Ising model on the square-kagome lattice, with J₁, J₂, J₄, W and h

The infinite square-kagome lattice has sites (−1,−1), (1,−1), (−1,1), (1,1) of type A and (3,0), (0,3) of type B, repeated with periods (6,0) and (0,6), with metric R² = x² + y². Each site has a spin σ = ±1, and H = Σ J σᵢσⱼ + Σ W σᵢσⱼσₖ − Σ h σᵢ, counting each pair once, with couplings labelled by symmetry class. W acts on every image of the triangle (1,−1), (3,0), (1,1) (2/3 per site).

class | R² | example | pairs per site
1 | 4 | (−1,1) to (1,1), A–A | 2/3
2 | 5 | (1,1) to (3,0), A–B | 4/3
4 | 16 | (1,1) to (5,1), A–A | 2/3

Bound the ground-state energy per site, E₀, for (J₁, J₂, J₄, W, h) = (3, 2, −1, −1, 1), (−20, −5, 2, 4, 2) and (8, −2, 2, −3, 5).

With spatial averages M = ⟨σ⟩, C = ⟨σᵢσⱼ⟩ and T = ⟨σᵢσⱼσₖ⟩, the energy per site is E = (2/3)J₁C₁ + (4/3)J₂C₂ + (2/3)J₄C₄ + (2/3)WT − (2/3)hM_A − (1/3)hM_B. An inequality that holds in every state of a small cluster can be averaged over all the cluster's symmetry images. That makes it a linear constraint on these moments in any configuration, periodic or not. Below, a, b, c, … are the values on a cluster's sites, in order, and brackets give the classes of their pairs. Each step adds a constraint that the last optimum violates, and minimizes E again. The steps were picked from a wider search, with the final certificate known.

For (3, 2, −1, −1, 1), E = −(2/3)M_A − (1/3)M_B + 2C₁ + (8/3)C₂ − (2/3)C₄ − (2/3)T. Term by term, E ≥ −7 at the moments (M_A, M_B, C₁, C₂, C₄, T) = (1, 1, −1, −1, 1, 1).
On the pair a (−1,1), b (1,1) [types AA; in class 1], L₁ = ⟨(1−a)(1−b)⟩ = 1 − 2M_A + C₁ ≥ 0. It was −2 at the last optimum; now linear programming gives E ≥ −19/3 at (0, 1, −1, −1, 1, 1).
On (3,0), (1,1) [types BA; in class 2], L₂ = ⟨(1−a)(1−b)⟩ = 1 − M_A − M_B + C₂ ≥ 0. It was −1; now E ≥ −6 at (0, 0, −1, −1, 1, 1).
On the triangle a (1,−1), b (3,0), c (1,1) [types ABA; ac in class 1; ab, bc in 2], ⟨(a+b+c)²⟩ = 3 + 2C₁ + 4C₂ ≥ 1, as the sum is odd, so L₃ = 1 + C₁ + 2C₂ ≥ 0. It was −2; now E ≥ −11/3 at (0, 1, −1, 0, 1, 1).
On (1,−1), (3,0), (1,1) [types ABA; ac in 1; ab, bc in 2; abc in T], L₄ = ⟨(1−a)(1−b)(1−c)⟩ = 1 − 2M_A − M_B + C₁ + 2C₂ − T ≥ 0. It was −2; now E ≥ −3 at (0, −1, −1, 0, 1, 1).
The certificate is E + 3 = L₃ + (1/3)L₄ + (2/3)(1 + C₁) + (2/3)(1 − C₄) + (1/3)(1 − T), in which no term is negative. From above, a search of periodic cells suggests σ = +1 only where x + y ≡ 0 mod 4 (12-site cell). Per cell 8 of 8, 8 of 16 and 0 of 8 pairs are antiparallel, which matches the optimum, so E₀ = −3.
Relative to the ordering energy (a uniformly random configuration’s energy minus this one’s), 3, the gap went 133%, 111%, 100%, 22%, 0, and dropping one constraint reopens it to 67% (L₃) or 22% (L₄). For general couplings the multipliers are (2J₂ − h)/3 on L₃, h/3 on L₄, 0 on (1 + M_B), (2J₁ − 2J₂)/3 on (1 + C₁), −2J₄/3 on (1 − C₄) and (−2W − h)/3 on (1 − T). Varying h alone, the proof holds for 0 ≤ h ≤ 2. Above 2 the structure is beaten by σ = −1 only where x + y ≡ 0 mod 4 (12-site cell), with moments (0, 1, −1, 0, 1, −1).

For (−20, −5, 2, 4, 2), E = −(4/3)M_A − (2/3)M_B − (40/3)C₁ − (20/3)C₂ + (4/3)C₄ + (8/3)T. With L₁ to L₄, E ≥ −26 at (1, 1, 1, 1, −1, −1).
On (1,1), (5,1) [types AA; in class 4], L₅ = ⟨(1−a)(1−b)⟩ = 1 − 2M_A + C₄ ≥ 0. It was −2; now E ≥ −74/3 at (0, 1, 1, 1, −1, −1).
On the sites of L₂, L₆ = ⟨(1−a)(1+b)⟩ = 1 + M_A − M_B − C₂ ≥ 0. It was −1; now E ≥ −24 at (0, 0, 1, 1, −1, −1).
On (3,0), (1,1), (5,1) [types BAA; ab, ac in 2; bc in 4], (b+c−a)² ≥ 1 gives L₇ = 1 − 2C₂ + C₄ ≥ 0. It was −2; now E ≥ −70/3 at (1, 1, 1, 1, 1, −1).
On (1,−1), (3,0), (1,1) [types ABA; ac in class 1; abc in T], ⟨(1−a)(1−b)(1+c) + (1+a)(1−b)(1−c)⟩ = 2 − 2M_B − 2C₁ + 2T, so L₈ = 1 − M_B − C₁ + T ≥ 0. It was −2; now E ≥ −22 at (1, −1, 1, 1, 1, −1).
On the sites of L₂, L₉ = ⟨(1+a)(1−b)⟩ = 1 − M_A + M_B − C₂ ≥ 0. It was −2; now E ≥ −58/3 at (−1, −1, 1, 1, 1, −1).
The certificate is E + 58/3 = (4/3)L₇ + 2L₈ + (4/3)L₉ + (34/3)(1 − C₁) + (8/3)(1 − C₂) + (2/3)(1 + T). Take σ = −1 everywhere. Per cell 0 of 4, 0 of 8 and 0 of 4 pairs are antiparallel, which matches the optimum, so E₀ = −58/3.
Relative to the ordering energy, 58/3, the gap went 34%, 28%, 24%, 21%, 14%, 0, and dropping one constraint reopens it to 14% (L₇), 21% (L₈) or 14% (L₉). As M_A = −1 − L₈ − L₉ + (1 − C₁) + (1 − C₂) + (1 + T), and M_A ≥ −1 always, any configuration within ε of E₀ has −1 ≤ M_A ≤ −1 + (3/2)ε.

For (8, −2, 2, −3, 5), E = −(10/3)M_A − (5/3)M_B + (16/3)C₁ − (8/3)C₂ + (4/3)C₄ − 2T. With L₁ to L₉, E ≥ −83/9 at (0, 1/3, −1, 2/3, 1/3, 1).
On the sites of L₃, (a−b+c)² ≥ 1 gives L₁₀ = 1 + C₁ − 2C₂ ≥ 0. It was −4/3; now E ≥ −7 at (0, −1, −1, 0, −1, 1).
The certificate is E + 7 = (5/3)L₄ + (4/3)L₇ + (5/3)L₁₀ + 2(1 + C₁) + (1/3)(1 − T). Take σ = +1 only where x + y ≡ 1, 2 mod 3 (6-site cell). Per cell 4 of 4, 4 of 8 and 4 of 4 pairs are antiparallel, which matches the optimum, so E₀ = −7.
Relative to the ordering energy, 7, the gap went 32%, 0, and dropping one constraint reopens it to 48% (L₄) or 32% (L₁₀). Dropping just L₇ costs nothing. For general couplings the multipliers are 0 on L₁, h/3 on L₄, 2J₄/3 on L₇, (h − 2J₂ − 2J₄)/3 on L₁₀, (2J₁ + 2J₂ + 2J₄ − 2h)/3 on (1 + C₁) and (−2W − h)/3 on (1 − T). Varying h alone, the proof holds for 0 ≤ h ≤ 6. Above 6 the structure is beaten by σ = −1 only where x − y ≡ 1, 2 mod 3 (6-site cell), with moments (0, 1, −1, 0, −1, −1).

The searches whose results were kept took 0.4 s.